Stretching zero-point energy of TeO₂

Consider the 2 bonds of TeO₂, leaving out all other motion: 1 and 2 are O–Te (1.795 Å, a = 1.84 Å⁻¹). With Δrᵢ a bond's extension and aᵢ its Morse parameter, let xᵢ = aᵢΔrᵢ ∈ ℝ, pᵢ = −i∂/∂xᵢ and yᵢ = 1 − exp(−xᵢ). Wilson's kinetic matrix and B3LYP/def2-TZVPP force constants, rounded and without couplings under 0.4%, give symmetric matrices g and f. In cm⁻¹, H = p·gp + y·fy, with

p·gp = 4.01(p₁² + p₂²) − 0.3p₁p₂,
y·fy = 47700(y₁² + y₂²) + 2100y₁y₂.

Bound its lowest eigenvalue E. All claims are about this model, not about experiment.

Bounds, including any figure marked "at least" or "at most", are rounded outwards (lower ones down, upper ones up); within lower bounds, ε and d·η/2 are rounded up, and the bonds' energies down, while the full N is shrunk slightly. The percentages below come from the printed numbers.

Uncoupled, each bond would be a Morse oscillator with energy √(gᵢᵢfᵢᵢ) − gᵢᵢ/4, in all 2·436.3498 = 872.6996. Since |2gᵢⱼpᵢpⱼ| ≤ ε(gᵢᵢpᵢ² + gⱼⱼpⱼ²) for ε = |gᵢⱼ|/√(gᵢᵢgⱼⱼ), and likewise for f, paying for the cross terms leaves the shares (0.962, 0.962) of the gᵢᵢ and (0.977, 0.977) of the fᵢᵢ. So E ≥ 2·423.03 = 846.06, and with one quantum in bond 1 the next level is at least 1686.35.

Completing a square with any vector field F(x) gives p·gp ≥ div F − F·g⁻¹F. Take F = N(y − η) for a matrix N with diagonal d, so that div F = Σdᵢ(1 − yᵢ), and put η = f⁻¹d/2. What remains is a quadratic form, and

E ≥ tr N − d·η/2 whenever f − Nᵀg⁻¹N ⪰ 0.

For N = diag(433.7, 433.7) that matrix has the pivots 728, 40.5, and E ≥ 867.4 − 1.93. The choice N = √(gf) makes the matrix vanish. Its trace is half the sum of the harmonic frequencies 867.6, 881.1, which before their rounding is at least 874.31838. It has d = (437.16, 437.16) and η = (0.00448, 0.00448), whose unrounded values give d·η/2 ≤ 1.96009. A rounded version that passes the test exactly is N = [437.15, −3.37; −3.37, 437.15], which gives 872.339.

From above, take the product of exp(−bᵢ(1 − mᵢ)xᵢ + bᵢyᵢ), with b = (109.1, 109.1) and means ⟨y⟩ = m = (0.00449, 0.00449). Its energy is 435.527 (kinetic) + 435.250 (variances) + 1.966 (m·fm). Ritz's method multiplies it by polynomials in y. Each distance below is to the best opposite bound, 872.358903 or 872.358904, relative to the anharmonic correction 1.96009.

method | bound | distance | time
N diagonal | ≥ 865.47 | 351% | 20 ms
N full (4 entries) | ≥ 872.35829 | 0.031% | 1 ms
degree 0 (1 function) | ≤ 872.75 | 20% | 10 ms
degree 2 (6 functions) | ≤ 872.3603 | 0.071% | 10 ms
degree 4 (15 functions) | ≤ 872.358906 | 0.00015% | 10 ms
degree 6 (28 functions) | ≤ 872.358904 | 5.1×10⁻⁵% | 10 ms

Temple's inequality, with the variance 7.686×10⁻⁶ at degree 6 and the next level's bound 1686.35, gives E ≥ 872.358903. That beats the full N. So 872.358903 ≤ E ≤ 872.358904 for TeO₂, and the uncoupled value is too high by at least 0.34.

Relative to the diagonal, bonds 1 and 2 are coupled by −0.037 in g and 0.022 in f, and their y's have correlation −0.030 in the Ritz state. Ignoring it costs at most 6.9 from below (N diagonal) and at most 0.40 from above (a product).

Gaps and ratios use the printed bounds unless stated. Intermediate decimals and uncertified values are each rounded from full precision. The final lower bound is from Temple's inequality. The rounded N that is printed proves less.